Gap of a frustration-free condensate with 3 modes

N bosons with annihilators a, b, c have the Hamiltonian H/N, where H = B₁†B₁ + B₂†B₂ + B₃†B₃ + B₄†B₄ + B₅†B₅ and
B₁ = a² − ac
B₂ = a² − b²
B₃ = a² − bc
B₄ = ab − c²
B₅ = ac − bc
Bound the least nonzero level Δ as N → ∞.

All bounds are rounded outwards (lower ones down, upper ones up). The percentage width comes from the printed bounds.

H is a sum of positive terms hᵢⱼ, one for each pair of particles. On monomials in the creation operators it acts by differentiation, and is an integer matrix. Two particles: H = [[6,−1,−2,−1], [−2,2,0,−1], [−2,0,2,0], [−2,−1,0,2]] on a²,ac,b²,bc; H = [[1,−2], [−1,2]] on ab,c². So a pair term has norm at most 7.373.

Upper bounds. A condensate φ on which every B vanishes has zero energy. Move one boson to an eigenvector of the weighted sum of ∇B∇Bᵀ/|φ|². That state is an eigenstate of H/N up to an error of order 1/√N, so each nonzero eigenvalue x is at least Δ. For example, by amplitudes a:b:c,
1:1:1 has [[11,−6,−5], [−6,7,−1], [−5,−1,6]]/3, x(3x² − 24x + 41) = 0, so Δ ≤ (12 − √21)/3 ≤ 2.47248.

Lower bounds. H² sums products of pair terms that coincide (≥ 0), share one particle (T) or are disjoint (R ≥ 0). If T + tR ≥ κH for n particles and some fixed t, averaging over the n-subsets of N particles gives T + tR(n − 3)/(N − 3) ≥ κH(N − 2)/(n − 2). For large N the left side is at most H², so Δ ≥ κ/(n − 2). For n = 3, κ is the least generalized eigenvalue away from the zero mode. On the class of connected states on which H acts:
a³,a²b,a²c,ab²,abc,ac²,b³,b²c,bc²,c³: H = [[18,0,−2,−2,−1,0,0,0,0,0], [0,8,0,0,−1,−2,−6,−2,0,0], [−6,0,10,0,−1,−2,0,−2,−2,0], [−6,0,0,4,0,0,0,0,−2,0], [−6,−2,−2,0,5,0,0,−2,0,−6], [0,−2,−2,0,0,6,0,0,−2,0], [0,−2,0,0,0,0,6,0,0,0], [0,−2,−2,0,−1,0,0,6,0,0], [0,0,−2,−2,0,−2,0,0,6,0], [0,0,0,0,−1,0,0,0,0,6]], T = [[222,2,−40,−28,−14,4,0,6,8,6], [6,36,10,0,−4,−22,−36,−12,4,6], [−120,10,68,12,−5,−14,0,−14,−14,6], [−84,0,12,18,4,4,0,0,−14,0], [−84,−8,−10,8,26,8,0,−10,4,−48], [12,−22,−14,4,4,28,12,4,−16,0], [0,−12,0,0,0,4,24,0,0,0], [18,−12,−14,0,−5,4,0,24,0,6], [24,4,−14,−14,2,−16,0,0,28,0], [6,2,2,0,−8,0,0,2,0,24]], κ = −0.3878
That proves nothing.

Lower bounds on Δ as n grows. Knabe's version uses only the n-particle gap ε and the pair term's norm, and the other columns are κ/(n − 2):
n | largest matrix | gap ε of H ≥ | Knabe (ε − 7.373)/(n − 2) | t = 0 | t = 1 | t = 100 | seconds
3 | 10 | 2.169 | none | fails (≈ −0.39) | fails (≈ −0.39) | fails (≈ −0.39) | 0.01
4 | 15 | 5.6 | none | fails (≈ −0.10) | 1.25 | 2.34 | 0.02
5 | 21 | 9.661 | 0.762 | 0.844 | 2.35 | 2.4704 | 0.02
7 | 36 | 14.64 | 1.4534 | 1.57 | 2.402 | 2.47148 | 0.03
10 | 66 | 22.07 | 1.83 | 1.85 | 2.429 | 2.47191 | 0.04
15 | 136 | 34.45 | 2.08 | 1.98 | 2.445 | 2.47214 | 0.08
25 | 351 | 59.18 | 2.25 | 2.07 | 2.457 | 2.47229 | 0.5

So 2.47229 ≤ Δ ≤ 2.47248, a width of 0.0077% of the upper bound. A worst state (uncertified) at n = 25, t = 100 has mean composition 32:34:34%, against 33:33:33% (100% in all before rounding) for the best condensate above.